Bose–Hubbard model on the triangular tube at fixed chemical potential: moment bootstrap

Each site of the infinite triangular tube (three legs, joined by a triangle of rungs at every step) holds any number of bosons, n = b†b. A site has 2 leg bonds and 2 rung bonds.
H = −Σ_leg (b_i†b_j + h.c.) − 2 Σ_rung (b_i†b_j + h.c.) + 3 Σ n_i(n_i − 1) − Σ n_i.
Bound e, the lowest energy per site over all particle numbers.

Bounds and proved ranges are rounded outwards (lower ends down, upper ends up). Gaps come from the rounded bounds.

For a first lower bound, dropping (b_i − b_j)†(b_i − b_j) ≥ 0 from every bond leaves 3n(n − 1) − 7n on each site. For n = 0, 1, 2, … this convex function starts 0, −7, −8, −3, 8, so e ≥ −8.

Trial states give the upper bounds −5.240 from a mean-field product with ⟨n⟩ = 1.42 and |⟨b⟩| = 1.14; −5.371 from a product of clusters of 3 sites; −5.412, −5.448, −5.455 and −5.457 from matrix-product states of bond dimension 2, 4, 8 and 12.

The bootstrap works with the moments of a large periodic lattice's ground state, which stays a ground state when averaged over the space group, complex conjugation and the global phase. Let 1 be a neighbour of site 0 across a leg bond and 2 be a neighbour across a rung bond, and average over the choices. Then
e = −⟨n⟩ + 3⟨b†²b²⟩ − 2⟨b₀†b₁⟩ − 4⟨b₀†b₂⟩.
Minimizing this under constraints that the ground state obeys gives a lower bound. For any operators O, the matrix ⟨O†O′⟩ is positive (positivity), and ⟨[H, O]⟩ = 0 (stationarity). As no O can lower the energy, the matrix G(O, O′) = ½⟨O†[H, O′] + O′†[H, O]⟩ is positive too (stability). For example,
G(b, b) = ⟨n⟩ − 6⟨b†²b²⟩ + 2⟨b₀†b₁⟩ + 4⟨b₀†b₂⟩
G(b†, b†) = −1 + 11⟨n⟩ + 6⟨b†²b²⟩ − 2⟨b₀†b₁⟩ − 4⟨b₀†b₂⟩
G(n, n) = 2⟨b₀†b₁⟩ + 4⟨b₀†b₂⟩
G(b², b²) = −4⟨b†²b²⟩ − 12⟨b†³b³⟩ + 4⟨b₀†²b₀b₁⟩ + 8⟨b₀†²b₀b₂⟩
G(b†b², b†b²) = −5⟨b†²b²⟩ − 17⟨b†³b³⟩ − 6⟨b†⁴b⁴⟩ + 4⟨b₀†²b₀b₁⟩ + 8⟨b₀†²b₀b₂⟩ + 2⟨b₀†³b₀²b₁⟩ + 4⟨b₀†³b₀²b₂⟩
G(b†², b†²) = 8 + 88⟨n⟩ + 76⟨b†²b²⟩ + 12⟨b†³b³⟩ − 8⟨b₀†b₁⟩ − 16⟨b₀†b₂⟩ − 4⟨b₀†²b₀b₁⟩ − 8⟨b₀†²b₀b₂⟩
G(b, b†b²) = −5⟨b†²b²⟩ − 6⟨b†³b³⟩ + 2⟨b₀†²b₀b₁⟩ + 4⟨b₀†²b₀b₂⟩

The first rung is positivity for the operators 1, b₀², b₀³, and b, b† and n on site 0 and its 4 neighbours. Later rungs add stationarity and stability, which grow with the moments in use, and these groups of operators with their adjoints (not counting any that the first rung has):
hops (8 operators): b_i†b_j, n_j on bonds at site 0
far (48 operators): b within five steps
two-step (24 operators): b_i†b_k for two-step paths that contain site 0, other than the hops
cubics (42 operators): b_i, n_i b_i, n_i b_j, b_i†b_j² on the hops' bonds
pairs (17 operators): b_i², b_i b_j there
quartics (25 operators): b_i†²b_i², b_i†²b_i b_j, n_i n_j there
integers: ⟨O†(n₀ − m)(n₀ − m − 1)O′⟩ is positive, for m = 0…3 and O of degree 2 or less
Each dual certificate is checked in interval arithmetic. Its residual is controlled by a priori bounds ⟨b†ᵏbᵏ⟩ ≤ 2.2, 2.6, 3.5, 5.5, … for k = 1, 2, …, which follow from G(bᵏ, bᵏ) ≥ 0.

Each row keeps the earlier constraints. Where there was a choice, the first column shows the gap that each candidate would leave, and the best was taken. Gaps to −5.457 are relative to the size of the best trial state's hopping energy, which is 7.92.
gap if added | added | moments | largest matrix | e ≥ | gap | seconds (other candidates excluded)
– | first rung | 11 | 6 | −8.334 | 36% | 0.02
– | stationarity and stability | 17 | 6 | −8.334 | 36% | 0.02
hops 6.3%, far 36%, two-step 10%, cubics 8.0%, pairs 36%, quartics 29%, integers 32% | hops | 78 | 14 | −5.952 | 6.3% | 0.04
far 6.1%, two-step 4.1%, cubics 3.7%, pairs 4.6%, quartics 3.3%, integers 6.3% | quartics | 190 | 39 | −5.721 | 3.3% | 0.08
far 3.3%, two-step 1.7%, cubics 2.9%, pairs 3.3%, integers 3.2% | two-step | 360 | 63 | −5.594 | 1.7% | 0.4
far 1.6%, cubics 1.5%, pairs 1.7%, integers 1.7% | cubics | 537 | 63 | −5.572 | 1.5% | 0.8
far 0.87%, pairs 1.4%, integers 1.4% | far | 902 | 63 | −5.526 | 0.87% | 3
pairs 0.87%, integers 0.87% | integers | 920 | 63 | −5.526 | 0.87% | 5
– | pairs | 920 | 63 | −5.525 | 0.86% | 3
The last rung has 119 stationarity equations. Its gap is 2.8% without stability, 1.7% without quartics, 1.6% without cubics, 1.5% without two-step, 1.4% without far, 1.3% without hops, 0.93% without stationarity, 0.87% without integers and 0.87% without pairs.

Some optimal moments of the first and last rungs follow. They are uncertified, and quantities at an optimum use their unrounded values. Extremizing a moment on the last rung, with the energy held below the best trial state's, proves a range for it. A dash marks a first-rung moment that isn't in e.
moment | first rung | last rung | proved range
⟨n⟩ | 1.67 | 1.44 | 1.37 to 1.51
⟨b†²b²⟩ | 1.11 | 1.29 | 1.15 to 1.45
⟨b₀†b₁⟩ | 1.67 | 1.29 | 1.19 to 1.36
⟨b₀†b₂⟩ | 1.67 | 1.34 | 1.27 to 1.42
⟨n₀n₁⟩ | – | 2.00 | 1.79 to 2.21
⟨b†³b³⟩ | – | 0.67 | 0.53 to 0.80
At the last optimum, G(b, b†b²)² ≤ G(b, b) G(b†b², b†b²) reads 1.56² ≤ 1.66 × 4.64. The density is strictly between 1 and 2, which excludes a Mott insulator of integer filling. Maximizing e under the same constraints, with no trial state, gives e ≤ −1.892. In all, −5.525 ≤ e ≤ −5.457. Fitted to the last rung's moments, the operator A ≈ b₀ + 0.42n₀b₀ − 0.13 Σ_leg b_j − 0.49 Σ_rung b_j + 0.013n₀ Σ_leg b_j + 0.017n₀ Σ_rung b_j + 0.016 Σ_leg n_j b_j − 0.16 Σ_rung n_j b_j has ⟨A†A⟩ = 0.0010 before rounding, against 1.4 for its first term alone, so its square is a nearly tight constraint.

With stationarity, stability, hops, quartics and two-step added, at other chemical potentials:
coefficient of Σ n | e ≥ | trial state's e | ⟨n⟩
2 | −2.06 | −1.95 | 0.70 to 1.01
1/2 | −3.63 | −3.50 | 0.96 to 1.29
−5/2 | −7.97 | −7.80 | 1.47 to 1.82
−4 | −10.73 | −10.55 | 1.74 to 2.08